Ground state of 10 particles with the Coulomb repulsion 1/r on a cone

10 identical classical particles lie on the cone z = 4ρ, ρ ≤ 1 (ρ is the distance from the z axis). Each of the 45 pairs adds v = 1/r, with r the straight-line distance. Enclose the lowest energy E₀ over all configurations.

Bounds, including the cost of any other n, are rounded outwards (lower ones down, upper ones up). Gaps come from the printed bounds.

The tangent in r² at r = 3.17 gives v ≥ 0.47318 − 0.015697r² (rounded outwards). All points lie in a ball of squared radius 289/64, so Σ_pairs r² ≤ 451.5625, and E₀ ≥ 14.20. A regular 10-gon at ρ = 1 has the distances 0.618, 1.176, 1.618, 1.902, 2. Unrounded, they give v = 1.62, 0.851, 0.618, 0.526, 0.500, so E₀ ≤ 38.7.

The best of 600 numerical descents (point group Cs), with its particles grouped by place on the meridian, and with distances and energies from the unrounded positions:
particles | ρ | z | azimuths φ (°) | nearest r | Σv within
1 | 0 | 0 | – | 0.79 | 0
1 | 0.192 | 0.767 | 251 | 0.79 | 0
1 | 0.384 | 1.537 | 71 | 0.962 | 0
2 | 0.633 | 2.531 | 174 327 | 1.23 | 0.81274
5 | 1 | 4 | 0 71 141 215 286 | 1.16 to 1.17 | 6.88368
Pairs between rows add 1.26533 (1 with 2), 0.63100 (1 with 3), 0.76664 (1 with 4), 1.21268 (1 with 5), 1.03924 (2 with 3), 1.07015 (2 with 4), 1.47511 (2 with 5), 1.55762 (3 with 4), 1.86677 (3 with 5), 5.43153 (4 with 5). The total, verified and rounded up, gives E₀ ≤ 24.0125.

Let K(x, x′) = Σ_m K_m(s, s′) cos m(φ − φ′), s being the place on the meridian. If each K_m is a positive semidefinite form in a few functions of s, then Σ_ij K, with i = j included, is a sum of squares. Subtracting it and sharing the one-body terms among the pairs gives E₀ ≥ 45 min [v − 2K(x, x′) + W(x) + W(x′)] with W = −K(x, x)/9. With functions adapted to the trial configuration above, a semidefinite program picks K at sampled positions, and the minimum is then bounded rigorously on small cells that cover all positions. Its dual, the relaxed optimum, is a pair distribution that no configuration need have. The table gives its (uncertified) particle count and mean z in zones cut midway between the rows above. Gaps are relative to 10a|v′(a)| = 8.62, with a = 1.16 the median nearest distance.
functions for m = 0, 1, … | relaxed optimum | lower bound | gap | seconds
5 1 | 1.51 at ≈0, 0.37 at 1.01, 1.73 at 1.75, 0.32 at 2.32, 6.07 at 3.96 | 21.89 | 25% | 8.9
6 3 1 | 1.53 at ≈0, 0.39 at 0.92, 1.23 at 1.46, 1.4 at 2.49, 5.45 at 3.99 | 23.202 | 9.4% | 9.5
8 5 3 1 1 | 1.17 at ≈0, 1.18 at 0.95, 0.54 at 1.75, 1.7 at 2.37, 5.41 at 3.99 | 23.836 | 2.0% | 12
11 8 6 4 2 1 | 1 at ≈0, 1 at 0.78, 1 at 1.59, 1.69 at 2.46, 5.31 at 4 | 23.9651 | 0.55% | 15
13 12 9 8 6 4 3 1 1 | 1 at ≈0, 1 at 0.78, 1 at 1.59, 1.7 at 2.47, 5.3 at 4 | 23.9690 | 0.50% | 23

A harmonic costs nothing on a thin ring where its own sum vanishes. On the trial's largest row, the unrounded angles give Σ_ij cos m(φ − φ′) = 0.002, 0.01, 0.01, 0.03, 24.84, 0.06, 0.08, 0.07 for m = 1 to 8. Of the best kernel's gap of 0.0435 (with shares from unrounded values), 54% is the trial's Σ_ij K, led by m = 0 (41%) and m = 1 (10%). Passing from sampled positions to whole cells loses 20%, and the rest is pairs above the minimum.

The number n of particles with z < 3.25 is 5 in the trial and 4.7 in the best kernel's relaxed optimum. Once n is fixed, pairs with two, one or no particles there can have separate minima. For n = 5 a new kernel gives 10 × 0.5646691 + 25 × 0.5319675 + 10 × 0.5062733 ≥ 24.0086. One more kernel is made for n = 0 to 4 together and one for n = 6 to 10 together (35 s in all), and each n takes the best bound from any kernel, the earlier ones included:
n | E, at least
0 to 2 | 24.9367
3 | 24.6047
4 | 24.1482
5 | 24.0086
6 | 24.4892
7 | 25.0557
8 to 10 | 25.5856
Every ground state thus has n = 5, and any other n costs at least 0.13 more. In all, 24.0086 ≤ E₀ ≤ 24.0125, a gap of 0.045% against the tangent's 114%.